Moment hierarchy for the spin-1/2 Heisenberg model on the bilayer Lieb lattice, J = (1, −1, 0.8)

Spins 1/2 sit on the infinite bilayer Lieb lattice. Its 2D cell has six sites (A1, A2, B1 to B4), and B1(0,1) is B1 shifted by (0,1) cells. Each cell's eleven bonds form three symmetry classes:
class 1, J₁ = 1: A1–B1, A1–B1(0,1), A1–B3, A1–B3(−1,0), A2–B2, A2–B2(0,1), A2–B4, A2–B4(−1,0) (in a layer, making separate nets)
class 2, J₂ = −1: A1–A2 (rungs, making dimers)
class 3, J₃ = 0.8: B1–B2, B3–B4 (rungs, making dimers)
H = Σ J Sᵢ·Sⱼ counts each bond once, with ħ = 1. Bound the ground-state energy per site, e.

Bounds and proved ranges are rounded outwards (lower ends down, upper ends up). Gaps and percentages come from the printed numbers.

Let c₁, c₂, c₃ be the means of ⟨S·S⟩ over each class. Then e = (4/3)c₁ − (1/6)c₂ + (4/15)c₃. Adding angular momenta shows −c₂ ≥ −1/4 on a bond, 2c₁ + c₃ ≥ −5/4 on a three-arm star (B1, A1, B2, A1(0,−1)) and 4c₁ ≥ −3/2 on a four-arm star (A1, B1, B3, B1(0,1), B3(−1,0)). Multiplying by 1/6, 4/15 and 0.2 and summing gives e ≥ −0.6750.

Any state bounds e from above. These repeat a unit along the given cell vectors, perhaps with commuting or disjoint gates on top, so that interval arithmetic can evaluate them on the infinite lattice.
optimized unit | repeated by | e ≤
six unentangled spins | (1,0) (0,1) | −0.3593
six spins with 11 commuting gates exp(−iθSᶻSᶻ), one a bond, in local axes | (1,0) (0,1) | −0.5128
one 16-site and one 8-site cluster | (2,0) (1,−2) | −0.4795
one 16-site and one 8-site cluster joined by three 4-site and four 3-site gates | (2,0) (1,−2) | −0.5246

The matrix ⟨P†Q⟩ over any list of operators is positive semidefinite in every state. A ground state averaged over symmetries keeps its energy, so entries can be equated under translations and 16 point operations, and many vanish or coincide by spin symmetries and time reversal. Optimizing over the remaining entries, or moments, is a semidefinite program, whose dual certificate is verified in interval arithmetic. Lists are centred on A1 and B1, with 1 included, and reach is the sum of an operator's sites' distances from the centre, in bonds. For example, with A1, B1, A2 as sites 0 to 2, the matrix's real part, summed over components, includes
P \ Q | S₀ | S₁ | S₂ | iS₀×S₁ | iS₀×S₂
S₀ | 3/4 | c₁ | c₂ | −c₁ | −c₂
S₁ | c₁ | 3/4 | ⟨S₁·S₂⟩ | c₁ | 0
S₂ | c₂ | ⟨S₁·S₂⟩ | 3/4 | 0 | c₂
iS₀×S₁ | −c₁ | c₁ | 0 | 3/8 − (1/2)c₁ | (1/2)⟨S₁·S₂⟩
iS₀×S₂ | −c₂ | 0 | c₂ | (1/2)⟨S₁·S₂⟩ | 3/8 − (1/2)c₂

rung | operators added (how many at each centre) | moments | e ≥ | relative gap to −0.5246 | uncertified c₁, c₂, c₃ | seconds
1 | Sᵢ to reach 1 (6+4) | 7 | −1.0780 | 105% | −0.73, −0.45, −0.65 | <0.1
2 | Sᵢ to reach 5 (78+72) | 98 | −1.0780 | 105% | −0.73, −0.45, −0.65 | 0.1
3 | Sᵢ·Sⱼ on bonds to reach 5 (37+31) | 170 | −0.7604 | 45% | −0.49, −0.25, −0.54 | 0.2
4 | Sᵢ×Sⱼ on bonds to reach 7 (73+61) | 443 | −0.5736 | 9.3% | −0.36, −0.03, −0.39 | 0.7
5 | rank-2 SᵢSⱼ on bonds to reach 5 (37+31) | 443 | −0.5736 | 9.3% | −0.36, −0.03, −0.39 | 1
6 | products of spins two steps apart to reach 2 (54+33) | 863 | −0.5641 | 7.5% | −0.34, −0.04, −0.41 | 2
7 | three-spin products to reach 3 (88+52) | 1393 | −0.5533 | 5.5% | −0.35, −0.05, −0.38 | 5
8 | Sᵢ·Sⱼ on bonds to reach 7 (73+61); Sᵢ×Sⱼ on bonds to reach 9 (113+109); rank-2 SᵢSⱼ on bonds to reach 7 (73+61); products of spins two steps apart to reach 6 (336+258); three-spin products to reach 5 (144+112) | 4421 | −0.5485 | 4.6% | −0.34, −0.06, −0.37 | 67
Rank 2 is the symmetric traceless part of the tensor product, and pairs two steps apart get all three products. Three-spin products live on connected triples, as Sᵢ(Sⱼ·Sₖ) and Sᵢ·(Sⱼ×Sₖ). The levels of a two-arm star require c₁ + c₃ ≥ −1, but rungs 1, 2 and 3 have −1.38, −1.38 and −1.03. Rung 4 has −0.75.

Starting from rung 7's −0.5533, each group of operators is either dropped or extended by one shell, and the extensions' gains were used to choose rung 8:
operators | e ≥ if dropped | next reach (how many) | moments | e ≥ if extended
Sᵢ | −0.5614 | 6 (110+106) | 1674 | −0.5532
Sᵢ·Sⱼ on bonds | −0.5534 | 7 (73+61) | 1533 | −0.5532
Sᵢ×Sⱼ on bonds | −0.5632 | 9 (113+109) | 1733 | −0.5527
rank-2 SᵢSⱼ on bonds | −0.5533 | 7 (73+61) | 1533 | −0.5533
products of spins two steps apart | −0.5548 | 4 (144+126) | 1983 | −0.5506
three-spin products | −0.5641 | 4 (104+60) | 1531 | −0.5530
Dropping three-spin products costs most, 0.0108 or 38% of that rung's gap. Of the extensions that were run, that of products of spins two steps apart gains most, 0.0027 or 9.4% of that rung's gap. Adding Sᵢ·Sⱼ on bonds gained 0.3176 at first, but only 0.0001 of that is lost by dropping them now.

Rung 8 raises the −0.6750 worked out above to −0.5485, with a separate certificate that isn't printed. So −0.5485 ≤ e ≤ −0.5246, which is 0.1653 to 0.1892 below the unentangled state's −0.3593. Diagonalizing 18 sites with periods (1,1) (1,−2) gives an uncertified −0.5554, which the lower bound rules out for the infinite lattice. Minimizing and maximizing a mean under rung 7 and e ≤ −0.5246 bounds it too.
symmetry-averaged mean | rung 8, uncertified | best trial state | proved range
c₁ | −0.344 | −0.337 | −0.362 to −0.293
c₂ | −0.057 | −0.087 | −0.255 to 0.123
c₃ | −0.374 | −0.337 | −0.514 to −0.174
S·S on A1–B2 (2 steps) | 0.153 | not run | −0.004 to 0.224
S·S on A1–A1(1,0) (2 steps) | 0.157 | not run | 0.017 to 0.229
S·S on A1–B1(1,0) (3 steps) | −0.149 | not run | −0.252 to 0.045
S·S on A1–A2(1,0) (3 steps) | −0.114 | not run | not run
S·S on A1–B2(1,0) (4 steps) | 0.138 | not run | not run

At other values of J₂, rung 7 and a state with commuting gates, its repeating unit and angles chosen afresh for each row, give these bounds, beside the rung's uncertified means:
J₂ | e ≥ | e ≤ | relative gap | c₁ | c₂ | c₃ | S·S on A1–B2
−1.75 | −0.5517 | −0.5062 | 9.0% | −0.34 | 0.02 | −0.36 | 0.11
−1.5 | −0.5512 | −0.5077 | 8.6% | −0.34 | 0.0002 | −0.37 | 0.12
−1.25 | −0.5517 | −0.5099 | 8.2% | −0.34 | −0.02 | −0.38 | 0.14
−0.75 | −0.5560 | −0.5165 | 7.6% | −0.35 | −0.08 | −0.39 | 0.16
−0.5 | −0.5599 | −0.5211 | 7.4% | −0.35 | −0.11 | −0.39 | 0.17
0 | −0.5717 | −0.5329 | 7.3% | −0.35 | −0.17 | −0.41 | 0.19